Exact dimer ground states of a spin-½ chain with two dimers and a lone spin per cell

Each cell n ∈ ℤ has spins aₙ, bₙ, cₙ, dₙ and fₙ of length ½ (ħ = 1), in that order. With Tₙ = aₙ + bₙ and Uₙ = cₙ + dₙ,

H = D + λV, D = Σₙ [0.5 Tₙ² + 0.5 Uₙ²], V = Σₙ [dₙ·Tₙ₊₁ + 2 fₙ·Tₙ₊₁ + cₙ·Tₙ + fₙ·Uₙ].

Singlets on these dimers have energy 0. Bracket the range −λ₋ ≤ λ ≤ λ₊ in which no state is lower.

Bounds are rounded outwards (lower ones down, upper ones up), but values after ≈ are rounded to the nearest. Percentages come from the printed bounds.

If C is a spin, or a sum of spins, outside a dimer of total spin T, and has length at most ℓ, then −r T²/2 ≤ C·T ≤ ℓ T²/2, with r = 1 for ℓ = ½ and ℓ + 1 otherwise, the triplet being the worst case. H ≥ 0 as long as each dimer's term in D pays for its terms in λV.

For λ > 0, the terms of V, grouped by dimer, obey (dₙ₋₁ + fₙ₋₁ + cₙ)·Tₙ + fₙ₋₁·Tₙ ≥ −(5/2 + 1) Tₙ²/2 and fₙ·Uₙ ≥ −Uₙ²/2, so λ₊ ≥ 2/7. H is also the sum of the translates of

0.5 T₂² + 0.25 U₁² + 0.25 U₂² + λ[d₁·T₂ + 2 f₁·T₂ + c₂·T₂ + f₁·U₁],

which on c₁…d₂ first turns negative at |λ| = 0.3788 for total spin ½, 0.5616 for 3/2 and 1.2439 for 5/2 (and no sooner for any other), so λ₊ ≥ 0.378.

Any state with ⟨λV⟩ < 0 wins once |λ| > ⟨D⟩/|⟨V⟩|. Trial states that gained little or nothing are left out. As a product state that repeats every two cells, couple b₁ + d₁ (spin 1) with c₁ to total spin ½, pointing up, so that, for example, ⟨b₁·c₁⟩ = −1/2, ⟨bᶻ₁⟩ = 1/3 and ⟨cᶻ₁⟩ = −1/6; likewise b₂ + d₂ with c₂, pointing down; couple f₁ with a₂ to a singlet, so that ⟨f₁·a₂⟩ = −3/4; likewise f₂ with a₃. Per cell this has ⟨D⟩ = 1 and ⟨V⟩ = −19/9, so λ₊ ≤ 9/19 ≈ 0.4737. The best state of a finite run, with singlets and unpolarized lone spins elsewhere, gives λ₊ ≤ 0.4509 on c₁…b₂ (total spin ½), 0.4270 on f₁…f₂ (0), 0.4183 on c₁…d₂ (½), 0.4022 on c₁…f₂ (0) and 0.3988 on c₁…d₃ (0). Matrix-product states of bond dimension χ give λ₊ ≤ 1.1650/2.9358 ≤ 0.3969 (χ = 8) and 1.1648/2.9394 ≤ 0.3963 (χ = 16). The shares printed above for c₁…d₂ are rounded, so its optimized bound below is higher. Sharing each term among its copies in a cluster, equally or optimally, gives these lower bounds on λ₊:

best cluster tried of each length | equal shares | optimized | short of 0.3963 by | time
c₁…c₂ | 0.319 | 0.319 | 20% | 0.02 s
c₁…d₂ | 0.378 | 0.379 | 4.4% | 0.02 s
a₁…c₂ | 0.1929 | 0.382 | 3.6% | 0.03 s
a₁…d₂ | 0.221 | 0.383 | 3.4% | 0.07 s
c₁…b₃ | 0.331 | 0.383 | 3.4% | 0.2 s
c₁…c₃ | 0.319 | 0.3874 | 2.2% | 0.5 s
a₁…b₃ | 0.287 | 0.3905 | 1.5% | 4 s

So 0.3905 ≤ λ₊ ≤ 0.3963. The lower bound comes from the row a₁…b₃, and the upper from the state with χ = 16, by separate certificates that are not printed.

For λ < 0, the terms of −V, grouped by dimer, obey −(dₙ₋₁ + fₙ₋₁ + cₙ)·Tₙ − fₙ₋₁·Tₙ ≥ −(3/2 + 1/2) Tₙ²/2 and −fₙ·Uₙ ≥ −(1/2) Uₙ²/2, so λ₋ ≥ 1/2. H is also the sum of the translates of

(1/12) T₁² + (5/12) T₂² + 0.5 U₁² + λ[d₁·T₂ + 2 f₁·T₂ + c₁·T₁ + f₁·U₁],

which on a₁…b₂ first turns negative at |λ| = 0.6368 for total spin ½, 0.6404 for 3/2, 0.6850 for 5/2 and 0.8000 for 7/2, so λ₋ ≥ 0.636.

As a product state that repeats every cell, point a₁, b₁, c₁, d₁, f₁ up. Per cell this has ⟨D⟩ = 2 and ⟨V⟩ = 5/2, so λ₋ ≤ 4/5. Finite runs give λ₋ ≤ 0.7794 on f₁…f₂ (total spin 2), 0.7006 on c₁…d₂ (3/2), 0.6842 on c₁…f₂ (2) and 0.6693 on c₁…d₃ (0). Matrix-product states give λ₋ ≤ 1.2241/1.8802 ≤ 0.6511 (χ = 4) and 1.1809/1.8250 ≤ 0.6471 (χ = 8). Clusters give these lower bounds on λ₋:

best cluster tried of each length | equal shares | optimized | short of 0.6471 by | time
c₁…c₂ | 0.592 | 0.592 | 8.5% | 0.02 s
a₁…b₂ | 0.431 | 0.636 | 1.7% | 0.02 s
a₁…c₂ | 0.360 | 0.6372 | 1.5% | 0.03 s
a₁…d₂ | 0.385 | 0.6378 | 1.4% | 0.05 s
c₁…b₃ | 0.555 | 0.6388 | 1.3% | 0.1 s
c₁…c₃ | 0.592 | 0.6393 | 1.2% | 0.6 s
a₁…b₃ | 0.489 | 0.6424 | 0.73% | 4 s

So 0.6424 ≤ λ₋ ≤ 0.6471. The lower bound comes from the row a₁…b₃, and the upper from the state with χ = 8, by separate certificates that are not printed.